A Bose mixture of 6 + 2 particles with masses 1 and 1

In the 3D continuum (ħ = 1), 6 bosons A of mass 1 and 2 bosons B of mass 1 attract through −g/r, with g = 2 for AA, 1 for BB and 1 for AB. Bound the lowest energy E at zero total momentum.

Final and intermediate bounds are rounded outwards (lower ones down, upper ones up). Gaps come from the printed bounds.

1. Sharing the kinetic energy. Give like pairs k = (pᵢ − pⱼ)/2, and unlike ones, with i in A, k = xpᵢ − ypⱼ, where x + y = 1. Each k is conjugate to its pair's separation, so if the kinetic energy is Σ ak², H is a sum of hydrogen atoms, each at least −g²/(4a). Let S and S′ be each species' sum of p², and ±Q its total momentum. Then Σ k² is (6S − Q²)/4 over AA, (2S′ − Q²)/4 over BB, and 2x²S + 6y²S′ + 2xyQ² over AB. Matching the kinetic energy fixes the three a. The best x below comes from a scan.
x = 1/2: (1/4)(6S − Q²)/4 + (1/4)(2S′ − Q²)/4 + (1/4)(S/2 + 3S′/2 + Q²/2) = S/2 + S′/2,
so E ≥ −(15·2²/(1/4) + 1²/(1/4) + 12·1²/(1/4))/4 = −73.
x = 0.4: (35/121)(6S − Q²)/4 + (13/121)(2S′ − Q²)/4 + (25/121)(0.32S + 2.16S′ + 0.48Q²) = S/2 + S′/2,
so E ≥ −(15·2²/(35/121) + 1²/(13/121) + 12·1²/(25/121))/4 ≥ −68.71.

2. Local energy. For ψ > 0, E is at least the least Hψ/ψ (Barta). Take a product of e^(−cr) over pairs, with c = μg and μ the reduced mass. Every 1/r cancels, each pair leaves −c²/(2μ), and each angle leaves −w cos θ, with w the product of the corner's two c over its mass. Maximize each triangle's three angles together. With unit vectors eᵢ along the opposite sides, taken round the triangle, Σ wᵢ cos θᵢ = w₁w₂w₃(Σ 1/wᵢ² − |Σ eᵢ/wᵢ|²)/2. Drop the square, unless one 1/w outweighs the other two: then the maximum is on a line, the two larger w less the smallest. Here c = 1 for AA, 1/2 for BB and 1/2 for AB, and the pairs leave −15 − 1/4 − 12·(1/4) = −73/4.
20 triangles AAA: w = 1, 1, 1 give at most 3·1/2 = 1.5
30 triangles AAB: w = 1/2, 1/2, 1/4 give at most 1/2 + 1/2 − 1/4 = 0.75
Six triangles ABB: w = 1/4, 1/4, 1/4 give at most 3·(1/4)/2 = 0.375
So E ≥ −73/4 − 20·1.5 − 30·0.75 − 6·0.375 = −73.

3. Product states. Any state bounds E from above, by −V²/(4T) after the best dilation, where V is its attraction and T its kinetic energy less the centre of mass's. N particles of mass m add N(1/m − 1/8)⟨p²⟩/2 to T. Clouds from e^(−ar) and e^(−br) have ⟨1/r₁₂⟩ = ab(a² + 3ab + b²)/(a + b)³, which is 5a/8 at a = b. For e^(−ar²/2) and e^(−br²/2) it's 2√(ab/(π(a + b))). T is 21/8 of an A's ⟨p²⟩ plus 7/8 of a B's.
With A in e^(−5r) and B in e^(−4r), T = (21/8)·25 + (7/8)·16 = 637/8 and V = 30·5·5/8 + 5·4/8 + 12·5·4·(5² + 3·5·4 + 4²)/9³ ≥ 129.50. So E ≤ −129.50²/(4·(637/8)) = −1369/26 ≤ −52.65.
With A in e^(−3r²/2) and B in e^(−r²), T = 1.5·((21/8)·3 + (7/8)·2) = 231/16 and V = (2/√π)(30·√(3/2) + √1 + 12·√1.2) ≥ 57.420. So E ≤ −57.420²/(4·(231/16)) ≤ −57.09.

Result: −68.71 ≤ E ≤ −57.09. Relative to the trial state's total binding, 57.09, the gaps are 27.9% (shared kinetic energy at x = 1/2), 20.4% (shared kinetic energy at x = 0.4) and 27.9% (local energy). Alone, each species' energy is at least −N²(N − 1)mg²/16 (Hall–Post), or −45 − 1/4 in all, so mixing gains at least 11.84.

Second case. 6 bosons A of mass 1 and 2 bosons B of mass 1 attract through −g/r, with g = 1 for AA, 1 for BB and 4 for AB.

1. Sharing the kinetic energy.
x = 1/2: (1/4)(6S − Q²)/4 + (1/4)(2S′ − Q²)/4 + (1/4)(S/2 + 3S′/2 + Q²/2) = S/2 + S′/2,
so E ≥ −(15·1²/(1/4) + 1²/(1/4) + 12·4²/(1/4))/4 = −208.
x = 2/3: 0.12(6S − Q²)/4 + 0.52(2S′ − Q²)/4 + 0.36(8S/9 + 2S′/3 + 4Q²/9) = S/2 + S′/2,
so E ≥ −(15·1²/0.12 + 1²/0.52 + 12·4²/0.36)/4 = −12875/78 ≥ −165.1.

2. Local energy. Here c = 1/2 for AA, 1/2 for BB and 2 for AB, and the pairs leave −15·(1/4) − 1/4 − 12·4 = −52.
20 triangles AAA: w = 1/4, 1/4, 1/4 give at most 3·(1/4)/2 = 0.375
30 triangles AAB: w = 1, 1, 4 give at most (4·1 + 4·1 + 1/4)/2 = 4.125
Six triangles ABB: w = 4, 1, 1 give at most (4·1 + 4·1 + 1/4)/2 = 4.125
So E ≥ −52 − 20·0.375 − 30·4.125 − 6·4.125 = −208.

3. Product states. T is 21/8 of an A's ⟨p²⟩ plus 7/8 of a B's.
With A in e^(−4r) and B in e^(−5r), T = (21/8)·16 + (7/8)·25 = 511/8 and V = 15·5·4/8 + 5·5/8 + 48·4·5·(4² + 3·4·5 + 5²)/9³ ≥ 173.62. So E ≤ −173.62²/(4·(511/8)) ≤ −117.9.
With A in e^(−r²) and B in e^(−3r²/2), T = 1.5·((21/8)·2 + (7/8)·3) = 189/16 and V = (2/√π)(15·√1 + √(3/2) + 48·√1.2) ≥ 77.639. So E ≤ −77.639²/(4·(189/16)) ≤ −127.5.

Result: −165.1 ≤ E ≤ −127.5. Relative to the trial state's total binding, 127.5, the gaps are 63.1% (shared kinetic energy at x = 1/2), 29.5% (shared kinetic energy at x = 2/3) and 63.1% (local energy). Alone, each species' energy is at least −N²(N − 1)mg²/16 (Hall–Post), or −45/4 − 1/4 in all, so mixing gains at least 116.

Third case. 6 bosons A of mass 1 and 2 bosons B of mass 1 attract through −g/r, with g = 2 for AA, 3 for BB and 4 for AB.

1. Sharing the kinetic energy.
x = 1/2: (1/4)(6S − Q²)/4 + (1/4)(2S′ − Q²)/4 + (1/4)(S/2 + 3S′/2 + Q²/2) = S/2 + S′/2,
so E ≥ −(15·2²/(1/4) + 3²/(1/4) + 12·4²/(1/4))/4 = −261.
x = 0.6: (5/27)(6S − Q²)/4 + (11/27)(2S′ − Q²)/4 + (25/81)(0.72S + 0.96S′ + 0.48Q²) = S/2 + S′/2,
so E ≥ −(15·2²/(5/27) + 3²/(11/27) + 12·4²/(25/81))/4 ≥ −242.1.

2. Local energy. Here c = 1 for AA, 3/2 for BB and 2 for AB, and the pairs leave −15 − 9/4 − 12·4 = −261/4.
20 triangles AAA: w = 1, 1, 1 give at most 3·1/2 = 1.5
30 triangles AAB: w = 2, 2, 4 give at most (4·2/2 + 4·2/2 + 2·2/4)/2 = 4.5
Six triangles ABB: w = 4, 3, 3 give at most (4·3/3 + 4·3/3 + 3·3/4)/2 = 5.125
So E ≥ −261/4 − 20·1.5 − 30·4.5 − 6·5.125 = −261.

3. Product states. T is 21/8 of an A's ⟨p²⟩ plus 7/8 of a B's.
With A in e^(−6r) and B in e^(−7r), T = (21/8)·36 + (7/8)·49 = 1099/8 and V = 30·5·6/8 + 3·5·7/8 + 48·6·7·(6² + 3·6·7 + 7²)/13³ ≥ 319.24. So E ≤ −319.24²/(4·(1099/8)) ≤ −185.4.
With A in e^(−3r²/2) and B in e^(−2r²), T = 1.5·((21/8)·3 + (7/8)·4) = 273/16 and V = (2/√π)(30·√(3/2) + 3·√2 + 48·√(12/7)) ≥ 117.16. So E ≤ −117.16²/(4·(273/16)) ≤ −201.1.

Result: −242.1 ≤ E ≤ −201.1. Relative to the trial state's total binding, 201.1, the gaps are 29.8% (shared kinetic energy at x = 1/2), 20.4% (shared kinetic energy at x = 0.6) and 29.8% (local energy). Alone, each species' energy is at least −N²(N − 1)mg²/16 (Hall–Post), or −45 − 9/4 in all, so mixing gains at least 153.8.